Six particles on a line with contact forces, of masses 1, 1, 1, 1, 3 and ∞

In the 1D continuum (ħ = 1), six particles with masses 1, 1, 1, 1, 3 and ∞ have
H = p₁²/2 + p₂²/2 + p₃²/2 + p₄²/2 + p₅²/6 − 3δ(x₁₂) − 3δ(x₁₃) − 3δ(x₁₄) − 2δ(x₁₅) − δ(x₁₆) − 3δ(x₂₃) − 3δ(x₂₄) − 2δ(x₂₅) − δ(x₂₆) − 3δ(x₃₄) − 2δ(x₃₅) − δ(x₃₆) − 2δ(x₄₅) − δ(x₄₆) + δ(x₅₆).
E is the bottom of the spectrum, with particle 6 fixed, with no exchange symmetry imposed. Here xᵢⱼ = xᵢ − xⱼ.

Final and intermediate bounds are rounded outwards (lower ones down, upper ones up). Percentage gaps come from the printed bounds.

1. Pairs. If the momentum k is conjugate to a separation x, the lowest level of ak² − gδ(x) is −g²/(4a). A sum of such terms is at least the sum of their minima, and repulsions can be dropped. If each particle splits its kinetic energy equally among its attractive pairs, they get a = 0.2, 0.2, 0.2, 17/120, 0.1, 0.2, 0.2, 17/120, 0.1, 0.2, 17/120, 0.1, 17/120, 0.1, and E ≥ −(6·9/0.2 + 4·4/(17/120) + 4/0.1)/4 = −3595/34 ≥ −105.74.

2. Local energy. The kinks of ψ = exp(−(1/2)(3|x₁₂| + 3|x₁₃| + 3|x₁₄| + 3|x₁₅| + 2|x₁₆| + 3|x₂₃| + 3|x₂₄| + 3|x₂₅| + 2|x₂₆| + 3|x₃₄| + 3|x₃₅| + 2|x₃₆| + 3|x₄₅| + 2|x₄₆| − 6|x₅₆|)) cancel every δ. With the particles in a given order, ψ decays along each gap at a rate that sums the coefficients across it. Let Q = Σ (change of rate at a particle)²/(its mass). With rates in units of 1/2, Hψ/ψ = −(1/8)Q. Up to symmetry the orders are
123456: rates 14, 22, 24, 20, 2; Q = 14² + 8² + 2² + 4² + 18²/3 = 388
123465: rates 14, 22, 24, 20, 6; Q = 14² + 8² + 2² + 4² + 6²/3 = 292
123546: rates 14, 22, 24, 12, 2; Q = 14² + 8² + 2² + 12²/3 + 10² = 412
123564: rates 14, 22, 24, 12, 14; Q = 14² + 8² + 2² + 12²/3 + 14² = 508
123645: rates 14, 22, 24, 14, 6; Q = 14² + 8² + 2² + 8² + 6²/3 = 340
123654: rates 14, 22, 24, 14, 14; Q = 14² + 8² + 2² + 14² = 460
125346: rates 14, 22, 16, 12, 2; Q = 14² + 8² + 6²/3 + 4² + 10² = 388
125364: rates 14, 22, 16, 12, 14; Q = 14² + 8² + 6²/3 + 4² + 14² = 484
125634: rates 14, 22, 16, 22, 14; Q = 14² + 8² + 6²/3 + 8² + 14² = 532
126345: rates 14, 22, 16, 14, 6; Q = 14² + 8² + 2² + 8² + 6²/3 = 340
126354: rates 14, 22, 16, 14, 14; Q = 14² + 8² + 2² + 14² = 460
152346: rates 14, 14, 16, 12, 2; Q = 14² + 2² + 4² + 10² = 316
152364: rates 14, 14, 16, 12, 14; Q = 14² + 2² + 4² + 14² = 412
162345: rates 14, 12, 16, 14, 6; Q = 14² + 4² + 2² + 8² + 6²/3 = 292
512346: rates 6, 14, 16, 12, 2; Q = 6²/3 + 8² + 2² + 4² + 10² = 196
By Barta's inequality the worst order, 125634, gives E ≥ −(1/8)·532 = −66.5.

3. The same ψ as a trial state. An order's weight is its relative multiplicity (1 unless marked) over the product of its rates:
Σ weights = 1/295680 + 1/887040 + 1/177408 + 1/1241856 + 1/620928 + 1/1448832 + 1/118272 + 1/827904 + 1/1517824 + 1/413952 + 1/965888 + 1/75264 + 1/526848 + 1/225792 + 1/32256 ≤ 0.000077641,
Σ weights·Q = 388/295680 + 292/887040 + 412/177408 + 508/1241856 + 340/620928 + 460/1448832 + 388/118272 + 484/827904 + 532/1517824 + 340/413952 + 460/965888 + 316/75264 + 412/526848 + 292/225792 + 196/32256 ≥ 0.023101,
so E ≤ −(1/8)·0.023101/0.000077641 ≤ −37.19.

Result: −66.5 ≤ E ≤ −37.19. Relative to the trial state's total binding, 37.19, the gaps are 184% (equal shares) and 78.8% (local energy). Orders equivalent to 125634 hold 0.85% of ψ², and those equivalent to 512346, with the largest weight, hold 39.9%.